A sum of squares for the cluster model in a field on a strip of three triangles

Each site has a spin ½ with Pauli matrices X, Y, Z, and a string is a product of these. Enclose the lowest eigenvalue E₀ of
  (a) H = −X₁Z₂Z₃ − Z₁X₂Z₃Z₄ − Z₁Z₂X₃Z₄Z₅ − Z₂Z₃X₄Z₅ − Z₃Z₄X₅ − X₁ − 2X₂ − X₃ − 2X₄ − X₅
  (b) H = −3X₁Z₂Z₃ − Z₁X₂Z₃Z₄ − Z₁Z₂X₃Z₄Z₅ − Z₂Z₃X₄Z₅ − 3Z₃Z₄X₅ − X₁ − X₂ − X₃ − X₄ − X₅

Bounds are rounded outwards (lower ones down, upper ones up). Unless stated otherwise, percentages come from the rounded numbers as printed.

(a) Giving each term its own lowest eigenvalue, E₀ ≥ −12. The aim is to write the energy as a constant plus squares A†A, whose means cannot be negative. H is unchanged by the site permutation (1 5)(2 4). Average the ground state over the group that this generates, and write ≃ between operators that then have equal means. Then H ≃ −2X₁Z₂Z₃ − 2Z₁X₂Z₃Z₄ − Z₁Z₂X₃Z₄Z₅ − 2X₁ − 4X₂ − X₃. In A†A, two strings with real coefficients leave a cross term only if they commute, and a relative factor i reverses that. Take
  A₁ = 1 − 6Z₁Z₂X₃Z₄Z₅ + iZ₁X₂Z₃Y₄ − iY₂Z₃X₄Z₅ + 2Z₁Y₃Y₄ + 4iZ₁Y₂X₃Z₄Z₅ + Z₁Z₂Z₄Z₅ + 2Y₁Y₃Z₄Z₅
    A₁†A₁ = 64 − 12Z₁Z₂X₃Z₄Z₅ − 4Z₁Y₃Y₄ + 4Y₁Y₃Z₄Z₅ − 12Y₂Y₃X₄Z₅ + 12Z₁X₂Y₃Y₄ − 24Z₂Z₃X₄Z₅ − 48X₂ − 12X₃ − 24X₁Z₂Z₃ + 4X₂X₃ − 4X₁X₂X₃X₄Z₅ + 8X₁X₄Z₅ ≃ 64 − 12Z₁Z₂X₃Z₄Z₅ − 4Z₁Y₃Y₄ + 4Z₁Z₂Y₃Y₅ − 24Z₁X₂Z₃Z₄ − 48X₂ − 12X₃ − 24X₁Z₂Z₃ + 4X₂X₃ − 4Z₁X₂X₃X₄X₅ + 8Z₁X₂X₅
  A₂ = 8 − 8X₅ − 5X₁X₄Z₅ − 3Y₁Y₃Z₄Z₅
    A₂² = 162 − 128X₅ − 80X₁X₄Z₅ − 48Y₁Y₃Z₄Z₅ + 30Z₁Y₃Y₄ ≃ 162 − 128X₁ − 80Z₁X₂X₅ − 48Z₁Z₂Y₃Y₅ + 30Z₁Y₃Y₄
  A₃ = 2X₁Y₂Z₃ − 2X₁Z₂Y₃ − 2Y₂Z₃X₄Z₅ + 3Z₂Y₃X₄Z₅ + 2iZ₁Z₂Z₄Z₅
    A₃†A₃ = 25 − 20X₂X₃ − 20X₁X₄Z₅ + 20X₁X₂X₃X₄Z₅ − 8Y₁Y₃Z₄Z₅ + 12Z₁Y₃Y₄ ≃ 25 − 20X₂X₃ − 20Z₁X₂X₅ + 20Z₁X₂X₃X₄X₅ − 8Z₁Z₂Y₃Y₅ + 12Z₁Y₃Y₄
Let W = 20A₁†A₁ + A₂² + 4A₃†A₃, and compare it with the energy term by term:
operator | coefficient in W | in 240H
X₁Z₂Z₃ | 20·(−24) = −480 | −480
Z₁X₂Z₃Z₄ | 20·(−24) = −480 | −480
Z₁Z₂X₃Z₄Z₅ | 20·(−12) = −240 | −240
X₁ | −128 | −480
X₂ | 20·(−48) = −960 | −960
X₃ | 20·(−12) = −240 | −240
Z₁Y₃Y₄ | 20·(−4) + 30 + 4·12 = −2 | 0
Z₁Z₂Y₃Y₅ | 20·4 − 48 + 4·(−8) = 0 | 0
X₂X₃ | 20·4 + 4·(−20) = 0 | 0
Z₁X₂X₃X₄X₅ | 20·(−4) + 4·20 = 0 | 0
Z₁X₂X₅ | 20·8 − 80 + 4·(−20) = 0 | 0
1 | 20·64 + 162 + 4·25 = 1542 | 0
So 240H ≃ W − 1542 − 352X₁ + 2Z₁Y₃Y₄. As ⟨W⟩ ≥ 0 and no string's mean exceeds 1 in size, E₀ ≥ (−1542 − 352 − 2)/240 = −79/10 = −7.9.

For an upper bound, start from the state with X₁ = X₂ = X₃ = X₄ = X₅ = 1. With c = cos θ and s = sin θ, U = exp(iθG/2) has U†PU = cP + i·sPG if P anticommutes with G. Apply U in turn for
  G = Z₃Y₄X₅, c₁ = 24/25, s₁ = 7/25
  G = X₁Y₂Z₃, c₂ = 24/25, s₂ = 7/25
  G = Z₂Z₃X₄Y₅, c₃ = 24/25, s₃ = 7/25
  G = Z₁X₂Y₃Z₄, c₄ = 40/41, s₄ = 9/41
Only products of the fixed strings have nonzero means in the starting state, so ⟨X₁Z₂Z₃⟩ = s₂c₄ = 56/205, ⟨Z₁X₂Z₃Z₄⟩ = c₁c₂c₃s₄ = 124416/640625, ⟨Z₁Z₂X₃Z₄Z₅⟩ = 0, ⟨Z₂Z₃X₄Z₅⟩ = s₃c₄ = 56/205, ⟨Z₃Z₄X₅⟩ = s₁c₄ = 56/205, ⟨X₁⟩ = c₄ = 40/41, ⟨X₂⟩ = c₂c₃ = 576/625, ⟨X₃⟩ = c₁c₂c₃c₄ = 110592/128125, ⟨X₄⟩ = c₁c₄ = 192/205, ⟨X₅⟩ = c₃ = 24/25. This gives ⟨H⟩ = −56/205 − 124416/640625 − 56/205 − 56/205 − 40/41 − 2·(576/625) − 110592/128125 − 2·(192/205) − 24/25 ≤ −7.5288.

Hence −7.9 ≤ E₀ ≤ −7.5288, a gap of 4.9% of the trial energy's depth below the spectrum's mean (at 0). Numerically (uncertified) E₀ ≈ −7.6385, so the lower bound has 70% of the slack. Of the unrounded lower bound's slack in the ground state, in shares rounded to add up, the squares in turn hold 20%, 24%, 25%, and the leftover terms 31%.

(b) Term by term, E₀ ≥ −14. Average as before. Then H ≃ −6X₁Z₂Z₃ − 2Z₁X₂Z₃Z₄ − Z₁Z₂X₃Z₄Z₅ − 2X₁ − 2X₂ − X₃. Take
  A₁ = X₂ − 2X₃ + 2iY₂Z₃X₄Z₅ − iZ₂Y₃X₄Z₅
    A₁†A₁ = 10 − 8X₂X₃ − 8Z₂Z₃X₄Z₅ − 10Y₂Y₃X₄Z₅ ≃ 10 − 8X₂X₃ − 8Z₁X₂Z₃Z₄ − 10Z₁X₂Y₃Y₄
  A₂ = 8 − 4Z₁X₂Z₃Z₄ − 2Z₁Z₂X₃Z₄Z₅ − 5X₁
    A₂² = 109 − 64Z₁X₂Z₃Z₄ − 32Z₁Z₂X₃Z₄Z₅ − 80X₁ + 16Y₂Y₃Z₅ ≃ 109 − 64Z₁X₂Z₃Z₄ − 32Z₁Z₂X₃Z₄Z₅ − 80X₁ + 16Z₁Y₃Y₄
  A₃ = 10Z₁X₂Z₃Z₄ − 2iZ₁X₂Y₃Z₄ − 4iZ₁X₂Z₃Y₄ − 10Z₁X₂X₅ + iZ₁Z₂X₃Y₄Z₅
    A₃†A₃ = 221 − 40X₃ − 80X₄ − 200Z₃Z₄X₅ + 20Y₂Y₃X₄Z₅ + 16X₃X₄ − 8Y₂Y₃Z₅ ≃ 221 − 40X₃ − 80X₂ − 200X₁Z₂Z₃ + 20Z₁X₂Y₃Y₄ + 16X₂X₃ − 8Z₁Y₃Y₄
Let W = 2A₁†A₁ + A₂² + A₃†A₃:
operator | in W | in 40H
X₁Z₂Z₃ | −200 | −240
Z₁X₂Z₃Z₄ | 2·(−8) − 64 = −80 | −80
Z₁Z₂X₃Z₄Z₅ | −32 | −40
X₁ | −80 | −80
X₂ | −80 | −80
X₃ | −40 | −40
X₂X₃ | 2·(−8) + 16 = 0 | 0
Z₁X₂Y₃Y₄ | 2·(−10) + 20 = 0 | 0
Z₁Y₃Y₄ | 16 − 8 = 8 | 0
1 | 2·10 + 109 + 221 = 350 | 0
So 40H ≃ W − 350 − 40X₁Z₂Z₃ − 8Z₁Z₂X₃Z₄Z₅ − 8Z₁Y₃Y₄. Thus E₀ ≥ (−350 − 40 − 8 − 8)/40 = −10.15.

For an upper bound, start from the state with X₁Z₂Z₃ = Z₁X₂Z₃Z₄ = Z₃Z₄X₅ = Z₂Z₃X₄Z₅ = Z₁Z₂X₃Z₄Z₅ = 1. Apply U in turn for
  G = Z₂Z₃X₄Y₅, c₁ = 15/17, s₁ = −8/17
  G = Y₁X₂Z₃Z₄, c₂ = 15/17, s₂ = −8/17
  G = X₁Y₂Z₃, c₃ = 40/41, s₃ = −9/41
Then ⟨X₁Z₂Z₃⟩ = c₃ = 40/41, ⟨Z₁X₂Z₃Z₄⟩ = c₂ = 15/17, ⟨Z₁Z₂X₃Z₄Z₅⟩ = c₁c₂c₃ = 9000/11849, ⟨Z₂Z₃X₄Z₅⟩ = c₁c₃ = 600/697, ⟨Z₃Z₄X₅⟩ = 1, ⟨X₁⟩ = −s₂ = 8/17, ⟨X₂⟩ = −s₃ = 9/41, ⟨X₃⟩ = ⟨X₄⟩ = 0, ⟨X₅⟩ = −s₁ = 8/17. This gives ⟨H⟩ = −3·(40/41) − 15/17 − 9000/11849 − 600/697 − 3 − 8/17 − 9/41 − 8/17 ≤ −9.5902.

Hence −10.15 ≤ E₀ ≤ −9.5902, a gap of 5.8% of the trial energy's depth below the spectrum's mean (at 0). Numerically E₀ ≈ −9.7343, so the lower bound has 74% of the slack. The squares hold 36%, 26%, 13%, and the leftover terms 25%.